A quadrilateral in the magnetic field B = 1.5

The vertices are (0, 0), (5, 1), (5, 2) and (0, 5). Bound the lowest eigenvalue λ₁ of the continuum (−i∇ − A)², with curl A = B and hard walls.

Bounds, including that on |A|, are rounded outwards (lower ones down, upper ones up). Percentages come from the printed bounds.

The flux is 1.5×15/2π = 3.58 quanta. Take A = B(−0.1x − 0.6y + 1.4, 0.4x + 0.1y − 0.7).

corner | A/B | squared
(0, 0) | (1.4, −0.7) | 2.45
(5, 1) | (0.3, 1.4) | 2.05
(5, 2) | (−0.3, 1.5) | 2.34
(0, 5) | (−1.6, −0.2) | 2.6

So |A| ≤ 1.62B, and by the triangle inequality no √λₙ moves faster than 1.62 per unit of B. If the bound so carried for level n exceeds Ritz value n − 1, Lehmann–Goerisch restores tight lower bounds below n. Each step thus spends at least one level. At B = 0, where Lehmann–Goerisch starts the chain from Liu's bound on a higher level, 1.5317 ≤ λ₁ ≤ 1.5318. Each row carries one bound to the next field, checks it against the Ritz value below it, and encloses λ₁ there.

at the old B | new B | carried bound | Ritz | λ₁
λ₃₄ ≥ 33.51 | 0.01 | (√33.51 − 0.0162)² ≥ 33.32 | λ₃₃ ≤ 32.91 | 1.531 to 1.532
λ₂₈ ≥ 28.80 | 0.02 | (√28.80 − 0.0162)² ≥ 28.62 | λ₂₇ ≤ 28.19 | 1.531 to 1.532
λ₂₅ ≥ 25.99 | 0.05 | (√25.99 − 0.0486)² ≥ 25.49 | λ₂₄ ≤ 24.83 | 1.532 to 1.533
λ₂₄ ≥ 24.58 | 0.06 | (√24.58 − 0.0162)² ≥ 24.41 | λ₂₃ ≤ 24.06 | 1.532 to 1.533
λ₂₂ ≥ 23.30 | 0.07 | (√23.30 − 0.0162)² ≥ 23.14 | λ₂₁ ≤ 22.52 | 1.532 to 1.533
λ₂₁ ≥ 22.07 | 0.08 | (√22.07 − 0.0162)² ≥ 21.91 | λ₂₀ ≤ 21.30 | 1.533 to 1.534
λ₂₀ ≥ 21.10 | 0.09 | (√21.10 − 0.0162)² ≥ 20.95 | λ₁₉ ≤ 20.72 | 1.533 to 1.534
λ₁₉ ≥ 19.86 | 0.11 | (√19.86 − 0.0324)² ≥ 19.57 | λ₁₈ ≤ 19.20 | 1.534 to 1.535
λ₁₈ ≥ 19.02 | 0.17 | (√19.02 − 0.0972)² ≥ 18.18 | λ₁₇ ≤ 18.04 | 1.537 to 1.538
λ₁₇ ≥ 17.86 | 0.18 | (√17.86 − 0.0162)² ≥ 17.72 | λ₁₆ ≤ 17.49 | 1.538 to 1.539
λ₁₆ ≥ 17.24 | 0.22 | (√17.24 − 0.0648)² ≥ 16.70 | λ₁₅ ≤ 16.54 | 1.541 to 1.542
λ₁₅ ≥ 16.43 | 0.24 | (√16.43 − 0.0324)² ≥ 16.16 | λ₁₄ ≤ 15.86 | 1.543 to 1.544
λ₁₄ ≥ 15.74 | 0.31 | (√15.74 − 0.1134)² ≥ 14.85 | λ₁₃ ≤ 14.74 | 1.551 to 1.552
λ₁₃ ≥ 14.63 | 0.41 | (√14.63 − 0.162)² ≥ 13.41 | λ₁₂ ≤ 13.31 | 1.566 to 1.567
λ₁₂ ≥ 13.22 | 0.47 | (√13.22 − 0.0972)² ≥ 12.52 | λ₁₁ ≤ 12.37 | 1.576 to 1.577
λ₁₁ ≥ 12.33 | 0.52 | (√12.33 − 0.081)² ≥ 11.76 | λ₁₀ ≤ 11.69 | 1.587 to 1.588
λ₁₀ ≥ 11.60 | 0.59 | (√11.60 − 0.1134)² ≥ 10.84 | λ₉ ≤ 10.71 | 1.602 to 1.603
λ₉ ≥ 10.68 | 0.71 | (√10.68 − 0.1944)² ≥ 9.447 | λ₈ ≤ 9.375 | 1.634 to 1.635
λ₈ ≥ 9.346 | 0.78 | (√9.346 − 0.1134)² ≥ 8.665 | λ₇ ≤ 8.620 | 1.655 to 1.656
λ₇ ≥ 8.602 | 0.89 | (√8.602 − 0.1782)² ≥ 7.588 | λ₆ ≤ 7.476 | 1.692 to 1.693
λ₆ ≥ 7.466 | 1.03 | (√7.466 − 0.2268)² ≥ 6.278 | λ₅ ≤ 6.208 | 1.745 to 1.746
λ₅ ≥ 6.204 | 1.11 | (√6.204 − 0.1296)² ≥ 5.575 | λ₄ ≤ 5.493 | 1.778 to 1.779
λ₄ ≥ 5.488 | 1.3 | (√5.488 − 0.3078)² ≥ 4.140 | λ₃ ≤ 4.122 | 1.867 to 1.868
λ₃ ≥ 4.115 | 1.49 | (√4.115 − 0.3078)² ≥ 2.960 | λ₂ ≤ 2.922 | 1.968 to 1.969
λ₂ ≥ 2.920 | 1.5 | (√2.920 − 0.0162)² ≥ 2.864 | λ₁ ≤ 1.975 | 1.97402 to 1.97404

After 25 steps with 546 quintic functions (8.4 s), 1.97402 ≤ λ₁ ≤ 1.97404, a width of 0.0045% of the magnetic shift, which is about 1.97404 − 1.5317 = 0.44234. The Landau bound λ₁ ≥ B reaches 76% of λ₁, and the diamagnetic bound, which is the field-free 1.5317, reaches 78%. Uncertified, the field-free state has the position covariance C ≈ [0.548, −0.066; −0.066, 0.395], so its shift B² det C/tr C ≈ 0.506 in the best linear gauge is 1.14 times the true one.